12 repelling beads joined by 16 springs

Classical beads a to l move in three dimensions. Each of the springs ab, ac, bc, bd, bj, de, df, dg, ef, gh, gi, gj, hi, jk, jl, kl has the energy r²/2, and each of the 66 pairs of beads adds 1/r², r being their distance. Springs can cross. Enclose the lowest energy E₀.

Bounds are rounded outwards (lower ones down, upper ones up), the best c down, and energies in other dimensions up. Unless stated otherwise, gaps come from the printed bounds.

For any w > 0, 1/r² ≥ m(w) − wr²/2 with m = √(2w), and equality at w = 2/r⁴. Giving each pair a weight w leaves Σ m(w) plus a quadratic form in the positions, with the matrix Ω = L − L(w), where L is the springs' graph Laplacian and L(w) that of the weights. So Ω ⪰ 0 proves E₀ ≥ Σ m(w).

Equal weights. The degrees are 2, 4, 2, 4, 2, 2, 4, 2, 2, 4, 2, 2, and det(λ − L) = λ(λ − 3)⁵(λ² − 5λ + 2)²(λ² − 7λ + 4). Its lowest nonzero root, 0.4384, must cover the eigenvalue 12w of L(w), so w = 0.03653 (rounded down) and E₀ ≥ 17.83.

Paths. There are 16, 18, 24, 8 pairs at graph distances D = 1, 2, 3, 4. Try w = c/D⁴. By Cauchy–Schwarz a pair's r² is at most D times the sum of r² along a shortest path, so it loads each spring there by c/D³, shared equally among such paths. The loads, divided by c, are
bd bj dg gj: 1 + 5/8 + 8/27 + 4/64 = 1.9838
ab bc de df gh gi jk jl: 1 + 2/8 + 5/27 + 2/64 = 1.4664
ac ef hi kl: 1
Loads up to 1 keep Ω ⪰ 0, so c ≈ 0.5041. The unrounded c gives m ≈ 1.0041, 0.2510, 0.1116, 0.0628 and E₀ ≥ 23.76. Testing Ω directly allows c = 0.6423, for 26.82.

Free weights. E is convex in the Gram matrix of the beads, so its minimum in 11 dimensions is easy to find, and its unrounded distances give the best w, here rounded down.
pairs | D | r | w | m | r in 3D
ab bc de df gh gi jk jl | 1 | 1.333 | 0.632 | 1.12428 | 1.33
ac ef hi kl | 1 | 1.163 | 1.09 | 1.47648 | 1.16
bd bj dg gj | 1 | 1.529 | 0.366 | 0.85557 | 1.53
ad aj be bf bk bl cd cj dh di eg fg gk gl hj ij | 2 | 2.590 | 0.0444 | 0.29799 | 2.59
bg dj | 2 | 2.162 | 0.0915 | 0.42778 | 2.16
ae af ak al ce cf ck cl eh ei fh fi hk hl ik il | 3 | 3.329 | 0.0162 | 0.18000 | 3.23–3.43
ag bh bi cg dk dl ej fj | 3 | 3.412 | 0.0147 | 0.17146 | 3.41
ah ai ch ci ek el fk fl | 4 | 4.635 | 0.00433 | 0.09306 | 4.56–4.71
Ω has the diagonal 0.101, 1.706, 0.101, 1.706, 0.101, 0.101, 1.706, 0.101, 0.101, 1.706, 0.101, 0.101, and exact elimination finds only the positive pivots 0.101, 0.365, 0.02, 0.940, 0.01, 0.01, 0.336, 0.006, 0.003, 0.01, 0.006. So E₀ ≥ 28.942. Weights of 14 digits (0.02 s) give 28.9756, and with the best of 150 descents in 3D,
28.9756 ≤ E₀ ≤ 28.9814.

Relative to the upper bound, the gap is 38% with equal weights, 18% with paths, 7.5% with the best c and 0.020% with free weights. The relaxed optimum spans 6 dimensions (numerically), with Σx² = 23.1, 23.1, 0.676, 0.676, 0.676, 0.676 along its principal axes. The trial has Σx² = 23.2, 23.2, 2.70. Of the gap, from unrounded values, under 0.1% is the quadratic form Ω, and the tangents lose over 99.9%, led by the rows of ae (93.3%) and ah (6.4%). The best energies found in 1D (56.3893) and in 2D (29.2586) obey the same bound.